A two-dimensional donor with Rashba coupling, in a Zeeman field

In effective atomic units, H = ½p² + 0.25(σ_xp_y − σ_yp_x) − ½σ_z − 1/r, with Pauli matrices σ. Enclose E, the lowest level with J_z = L_z + σ_z/2 = 3/2, in the 2D continuum.

Bounds, including intermediate ones, are rounded outwards (lower ones down, upper ones up), and each ε up to which W ≥ 0 is proved is rounded down. Gaps and percentages come from the printed numbers.

Without the attraction, H₀ has the lowest band ½p² − √((0.25p_y)² + (0.25p_x)² + 0.5²). At its minimum the spin lies along the field, and the energy is E₀ = −0.5.

Absorbing the coupling into a matrix gauge field costs at most (0.0625 + 0.0625)/2, so the diamagnetic inequality gives E ≥ −2 − 0.0625 − 0.5 = −2.5625. Giving 0.44p² to the attraction puts its lowest level in this sector, n = 3/2, at −(2/9)/0.88. Then the band of H₀ − 0.44p² starts at −0.25²/0.24 − 0.12·0.5²/0.125 ≥ −0.5005. Together, E ≥ −0.7531. From above, the trial function r e^(−λr) with n, m, spin = 3/2, 1, ↑ has ⟨H⟩ = 0.5λ² − (2/3)λ − 0.5, and λ = 0.67 gives E ≤ −0.7222.

To prove E ≥ ε, show that H − ε has no negative eigenvalue. For a share t of the kinetic energy, write H − ε = [t(p² + λ²)/2 − 1/r] + W. The bracket is diagonal in the Sturmians, which are Coulomb functions with the common exponent λ and ⟨1/r⟩ = 1. Its entries are tλn − 1, with n = radial nodes + |m| + ½, so only the first few are negative. If W ≥ 0, then W ≥ WP(PWP)⁻¹PW for any projector P (Aronszajn), and with P on a few Sturmians that leaves a finite matrix. For one function φ, with w = ⟨s, Wφ⟩ on each Sturmian s, the determinant changes sign, so that one negative eigenvalue is lifted, if ⟨φ, Wφ⟩ + Σw²/(tλn − 1) < 0. Sturmians left out of a table have w = 0.

Project on one mixture φ = Σ c·s of Sturmians s, at t = 0.48, λ = 1 and ε = −0.747. Then the band of H₀ − 0.24p² starts at −0.5. That covers ε + tλ²/2 = −0.507. With ⟨X⟩ for ⟨s, Xφ⟩ at λ = 1,
  w = ⟨s, Wφ⟩ = 0.52·n·c + 0.247⟨1⟩ + 0.25⟨σ_xp_y − σ_yp_x⟩ − 0.5⟨σ_z⟩.
s (n, m, spin) | c | ⟨1⟩ | ⟨σ_xp_y − σ_yp_x⟩ | ⟨σ_z⟩ | w | tλn − 1 | w²/(tλn − 1)
3/2, 1, ↑ | 8 | 13.73 | −1.732 | 13.73 | 2.333 | −0.28 | −19.44
5/2, 1, ↑ | −2 | −11.928 | 0 | −11.928 | 0.4178 | 0.2 | 0.8728
5/2, 2, ↓ | −1 | −2.50000 | 13.8564 | 2.50000 | 0.2966 | 0.2 | 0.4399
7/2, 1, ↑ | 0 | 2.8284 | 0.70711 | 2.8284 | −0.5388 | 0.68 | 0.4269
7/2, 2, ↓ | 0 | 1.118 | −4.472 | −1.118 | −0.2829 | 0.68 | 0.12
Here Σ cw = 17.53 and the last column sums to −17.58. Their total is negative, which lifts the only negative eigenvalue, so E ≥ −0.747.

Now P takes all Sturmians with n ≤ N. The upper bound is Rayleigh–Ritz's in the same shells, with its own λ, and both are checked in interval arithmetic.
N | functions | λ | t | lower | upper | gap/binding | seconds, given λ
3/2 | 1 | 0.75 | 0.877 | −0.7470 | −0.722 | 0.10 | 0.01
5/2 | 3 | 0.9 | 0.6 | −0.74483 | −0.74427 | 0.0023 | 0.008
7/2 | 5 | 0.9 | 0.6 | −0.744605 | −0.744527 | 3.2e-4 | 0.009
11/2 | 9 | 0.9 | 0.6 | −0.74456320 | −0.74456302 | 7.4e-7 | 0.009
The binding energy obeys 0.24456302 ≤ E₀ − E ≤ 0.24456320, and relative gaps use its lower end. The earlier lower bounds fall short of the best upper one by 743% (diamagnetic inequality), 3.5% (shared kinetic energy) and 1.0% (mixture).

Perturbation theory from −2/9 adds −0.5 at first order, and −0.125 (|m| = 2) at second order. Its total, −0.847, is below the best lower bound by 42% of the binding energy.

At N = 7/2 and λ = 0.9, a small t leaves more Sturmians with tλn < 1, and a large t makes W ≥ 0 fail sooner:
t | 1/(tλ) | W ≥ 0 is proved up to ε = | lower
0.06 | 18.5 | −0.5243 | none found
0.1 | 11.1 | −0.5405 | none found
0.3 | 3.70 | −0.6215 | −0.74537
0.6 | 1.85 | −0.7430 | −0.744605
0.8 | 1.39 | −0.8240 | −0.8241

The best Ritz function's moments (uncertified), with the first trial's in brackets, are ⟨1/r⟩ ≈ 0.478 (0.447), ⟨r⟩ ≈ 2.77 (2.99), ⟨σ_xp_y − σ_yp_x⟩ ≈ −0.187 (0) and ⟨σ_z⟩ ≈ 0.964 (1.00). The weights of abs(m) = 1 and 2 are 0.9821 and 0.0179.

Varying a factor on the coupling, which leaves E₀ the same:
factor | binding at least | at most
0.3 | 0.22414 | 0.22415
0.7 | 0.23289 | 0.23290
1 | 0.24456 | 0.24457
1.4 | 0.26800 | 0.26801

The sector's lowest level of H + gσ_z is concave in g, and its slope is the mean ⟨σ_z⟩. So the chords between lower bounds at ±g and E ≤ −0.74456302 enclose that mean.
g | lower at g | lower at −g | mean ≥ | ≤
0.1 | −0.64882565 | −0.84146669 | 0.957 | 0.970
0.01 | −0.73492785 | −0.75420993 | 0.9635 | 0.9647
0.002 | −0.74263520 | −0.74649165 | 0.96391 | 0.96432